Stability against breakup of ⁷Li π⁻ μ⁻ μ⁻

Four point charges move in continuous three-dimensional space, with H = Σ pᵢ²/2mᵢ + Σᵢ<ⱼ qᵢqⱼ/rᵢⱼ and ħ = 1. Particles 1 to 4 are ⁷Li, π⁻, μ⁻, μ⁻, with charges +3, −1, −1, −1 and masses 61.84, 1.321, 1, 1 in muon masses, so that energies are in muonic hartree. Only Coulomb forces act, and nothing decays. E is the bottom of the spectrum, at zero total momentum, with identical particles symmetric in space. Labels such as 12 name groups of particles. Is there a bound state, and by how much?

All bounds are rounded outwards (lower ones down, upper ones up). Percentages come from the printed numbers and, except the first trial function's, are rounded down.

By the HVZ theorem the continuum starts at the lowest breakup into two fragments. A trial energy proves binding only against lower bounds on those. A fragment with no attraction counts as 0, and a pair with attraction −g/r and ν = 1/mᵢ + 1/mⱼ has −g²/(2ν). Triples are bounded below by a verified local energy (Barta) or by their pairs. Upper bounds come from Gaussians or from their own breakups. Rounded outwards:
12 (⁷Li π⁻): g = 3, ν = 1/61.84 + 1/1.321, energy [−5.8202, −5.8201]
13 (⁷Li μ⁻), 14: g = 3, ν = 1/61.84 + 1, energy [−4.4284, −4.4283]
123 (⁷Li π⁻ μ⁻), 124: [−8.3551, −8.3359], at least 43% below its pair 12
134 (⁷Li μ⁻ μ⁻): [−7.1715, −7.1598], at least 61% below its pair 13

The breakups, up to symmetry, are:
fragments | their charges | energy
123 + 4 | +1, −1 | [−8.3551, −8.3359]
134 + 2 | +1, −1 | [−7.1715, −7.1598]
12 + 34 | +2, −2 | [−5.8202, −5.8201]
13 + 24 | +2, −2 | [−4.4284, −4.4283]
234 + 1 | −3, +3 | 0
The lowest is 123 + 4. If the lowest breakup has oppositely charged fragments, their 1/r tail binds them. Here every breakup is of that type. So the system is bound whatever a trial function gives.

A first trial function is exp(−Σ aᵢⱼrᵢⱼ²), with a₁₂ = 3.7, a₁₃ = a₁₄ = 1.1 and the rest zero. Its kinetic energy is (3/2)Σaν ≈ (3/2)(3.7 × 0.7732 + 2 × 1.1 × 1.016) ≈ 7.64. Each ⟨1/r⟩ is √(8/(πΩ)), where Ω is the pair's resistance in a network of conductances aᵢⱼ: Ω₁₂ = 0.2703, Ω₁₃ = Ω₁₄ = 0.9091, Ω₂₃ = Ω₂₄ = 1.179, Ω₃₄ = 1.818. The potential energy is −3 × 3.069 − 6 × 1.674 + 2 × 1.470 + 1.184 ≈ −15.13. The total, about −7.49, is 10% short of −8.3551.

Sums of such Gaussians, symmetrized and with every aᵢⱼ locally optimized as a random search adds terms, under a growing cap on their widths, give in ball arithmetic the upper bounds U. Margins are relative, and rounded down.
Gaussians | U | margin below −8.3551 | below −8.3359 (no proof) | seconds
1 | −7.94 | −4.97% | −4.75% | 0.02
3 | −9.11 | 9.03% | 9.28% | 0.08
8 | −9.44 | 12.9% | 13.2% | 0.3
20 | −9.5142 | 13.8% | 14.1% | 1.3
60 | −9.5276 | 14.0% | 14.2% | 3.8
200 | −9.5284 | 14.0% | 14.3% | 16

U first passes −8.3551 with three Gaussians. The system is bound, by at least 1.17. A separate splitting of H into triples gives E ≥ −9.643, so the binding energy is at most 1.31.

In the last trial state (⟨1/r⟩ is rounded so as to raise the energy, and ⟨r⟩ is uncertified):
pairs | qᵢqⱼ | ⟨1/r⟩ | ⟨r⟩ | ⟨r⟩ of the pair alone
12 | −3 | 3.4190 | 0.458 | 0.387
13, 14 | −3 | 2.1729 | 0.746 | 0.508
23, 24 | +1 | 1.5115 | 0.925 | –
34 | +1 | 1.2152 | 1.13 | –